A spin-1 Coulomb problem with Rashba coupling, in a Zeeman field

In effective atomic units, H = ½p² + 2(S_xp_y − S_yp_x) − 0.1S_z − 1/r, with spin-1 matrices S. Enclose E, the lowest level with J_z = L_z + S_z = −1, in the 2D continuum.

Bounds, including intermediate ones, are rounded outwards (lower ones down, upper ones up), and each ε up to which W ≥ 0 is proved is rounded down. Gaps and percentages come from the printed numbers.

Without the attraction, H₀ has the lowest band ½p² − √((2p_y)² + (2p_x)² + 0.1²). At its minimum the spin makes an angle with the field whose cosine is 0.025, and the energy is E₀ = −2²/2 − 0.1²/8 = −2.00125.

Absorbing the coupling into a matrix gauge field costs at most (4 + 4)/2, so the diamagnetic inequality gives E ≥ −2 − 4 − 0.1 = −6.1. Giving 0.245p² to the attraction puts its lowest level in this sector, n = 1/2, at −2/0.49. Then the band of H₀ − 0.245p² starts at −2²/1.02 − 0.51·0.1²/8 ≥ −3.923. Together, E ≥ −8.005. From above, the trial function e^(−λr) with n, m, spin = 1/2, 0, −1 has ⟨H⟩ = 0.5λ² − 2λ + 0.1, and λ = 2 gives E ≤ −1.9.

To prove E ≥ ε, show that H − ε has no negative eigenvalue. For a share t of the kinetic energy, write H − ε = [t(p² + λ²)/2 − 1/r] + W. The bracket is diagonal in the Sturmians, which are Coulomb functions with the common exponent λ and ⟨1/r⟩ = 1. Its entries are tλn − 1, with n = radial nodes + |m| + ½, so only the first few are negative. If W ≥ 0, then W ≥ WP(PWP)⁻¹PW for any projector P (Aronszajn), and with P on a few Sturmians that leaves a finite matrix. For one function φ, with w = ⟨s, Wφ⟩ on each Sturmian s, the determinant changes sign, so that one negative eigenvalue is lifted, if ⟨φ, Wφ⟩ + Σw²/(tλn − 1) < 0. Sturmians left out of a table have w = 0.

Take t = 0.38, λ = 3 and ε = −4.99. Then the band of H₀ − 0.19p² starts at −2²/1.24 − 0.62·0.1²/8 ≥ −3.22659. That is at least ε + tλ²/2 = −3.28, so W ≥ 0. For the single Sturmian φ with n, m, spin = 1/2, 0, −1,
  Wφ = [0.93/r + 0.49 + 2(S_xp_y − S_yp_x) − 0.1S_z]φ.
The table has each operator's element between s and φ at λ = 1. By scaling, w is their sum with the weights 0.49/3 ≈ 0.163333, 2 and −0.1/3 ≈ −0.0333333, plus 0.93 for s = φ.
s (n, m, spin) | overlap | S_xp_y − S_yp_x | S_z | w | tλn − 1 | w²/(tλn − 1)
1/2, 0, −1 | 1/2 | 0 | −1/2 | 1.0283 | −0.43 | −2.4591
3/2, 0, −1 | −1/2 | 0 | 1/2 | −0.098333 | 0.71 | 0.013619
3/2, −1, 0 | 0 | −1/2 | 0 | −1.0000 | 0.71 | 1.4085
The last column and ⟨φ, Wφ⟩ = 1.0283 add up to −0.0087 < 0. That lifts the bracket's only negative entry, so E ≥ −4.99.

A mixture φ = Σ c·s does better, at t = 0.3, λ = 3 and ε = −4.28. Then the band of H₀ − 0.15p² starts at −2²/1.4 − 0.7·0.1²/8 ≥ −2.85802. That covers ε + tλ²/2 = −2.93. With ⟨X⟩ for ⟨s, Xφ⟩ at λ = 3,
  w = ⟨s, Wφ⟩ = 2.1·n·c − 0.22⟨1⟩ + 2⟨S_xp_y − S_yp_x⟩ − 0.1⟨S_z⟩.
s (n, m, spin) | c | ⟨1⟩ | ⟨S_xp_y − S_yp_x⟩ | ⟨S_z⟩ | w | tλn − 1 | w²/(tλn − 1)
1/2, 0, −1 | 20 | 3.333 | −4.000 | −3.333 | 12.60 | −0.55 | −288.7
3/2, 0, −1 | 0 | −3.000 | 0 | 3.000 | 0.3600 | 0.35 | 0.37
3/2, −1, 0 | 8 | 4.0000 | −14.174 | 0 | −4.028 | 0.35 | 46.36
5/2, 0, −1 | −1 | −0.8333 | 4.000 | 0.8333 | 2.850 | 1.25 | 6.498
5/2, −1, 0 | 0 | −2.309 | 0 | 0 | 0.5080 | 1.25 | 0.21
5/2, −2, +1 | 3 | 2.500 | −9.798 | 2.500 | −4.646 | 1.25 | 17.27
7/2, 0, −1 | 0 | 0.5000 | 0 | −0.5000 | −0.06000 | 2.15 | 0.0017
7/2, −1, 0 | 0 | 0 | 2.725 | 0 | 5.450 | 2.15 | 13.82
7/2, −2, +1 | 0 | −1.118 | 0 | −1.118 | 0.3578 | 2.15 | 0.060
Here Σ cw = 203.0 and the last column sums to −204.1. Their total is negative, so E ≥ −4.28.

Now P takes all Sturmians with n ≤ N. The upper bound is Rayleigh–Ritz's in the same shells, with its own λ, and both are checked in interval arithmetic.
N | functions | λ | t | lower | upper | gap/binding | seconds, given λ
1/2 | 1 | 3 | 0.38 | −4.98 | −1.9 | 1.4 | 0.009
3/2 | 3 | 3 | 0.32 | −4.40 | −3.48 | 0.41 | 0.009
5/2 | 6 | 2.9 | 0.316 | −4.254 | −4.152 | 0.046 | 0.01
9/2 | 12 | 2.9 | 0.31 | −4.2219 | −4.2180 | 0.0018 | 0.009
13/2 | 18 | 2.9 | 0.31 | −4.220555 | −4.220427 | 5.8e-5 | 0.01
19/2 | 27 | 2.9 | 0.31 | −4.22051239 | −4.22051163 | 3.4e-7 | 0.01
The binding energy obeys 2.21926163 ≤ E₀ − E ≤ 2.21926239, and relative gaps use its lower end. The earlier lower bounds fall short of the best upper one by 85% (diamagnetic inequality), 171% (shared kinetic energy), 35% (one-function projection) and 2.7% (mixture).

Perturbation theory from −2 adds 0.1 at first order, and −2 (|m| = 1) at second order. Its total, −3.900, is above the best upper bound by 14% of the binding energy.

At N = 13/2 and λ = 2.9, a small t leaves more Sturmians with tλn < 1, and a large t makes W ≥ 0 fail sooner:
t | 1/(tλ) | W ≥ 0 is proved up to ε = | lower
0.03 | 11.5 | −2.190 | none found
0.08 | 4.31 | −2.512 | −4.2219
0.2 | 1.72 | −3.342 | −4.22071
0.31 | 1.11 | −4.203 | −4.220555
0.61 | 0.565 | −7.694 | −7.70

The best Ritz function's moments (uncertified), with the first trial's in brackets, are ⟨1/r⟩ ≈ 3.84 (4.00), ⟨r⟩ ≈ 0.509 (0.500), ⟨S_xp_y − S_yp_x⟩ ≈ −2.34 (0) and ⟨S_z⟩ ≈ −0.439 (−1.00). The weights of abs(m) = 0, 1 and 2 are 0.54106, 0.35678 and 0.10216.

Other levels, bounded the same way:
sector | level | lower | upper | level − E ≥ | ≤
J_z = 1 | 1 | −4.3123 | −4.3122 | −0.0918 | −0.0916
J_z = 0 | 1 | −5.0396 | −5.0395 | −0.8191 | −0.8189
J_z = 2 | 1 | −2.7773 | −2.7772 | 1.4432 | 1.4434

Varying the Zeeman field:
Zeeman field | E₀ | binding at least | at most
0 | −2 | 2.2654 | 2.2655
0.05 | −2.000 | 2.2423 | 2.2424
0.1 | −2.00125 | 2.2192 | 2.2193
0.2 | −2.005 | 2.1726 | 2.1727
0.4 | −2.02 | 2.0783 | 2.0784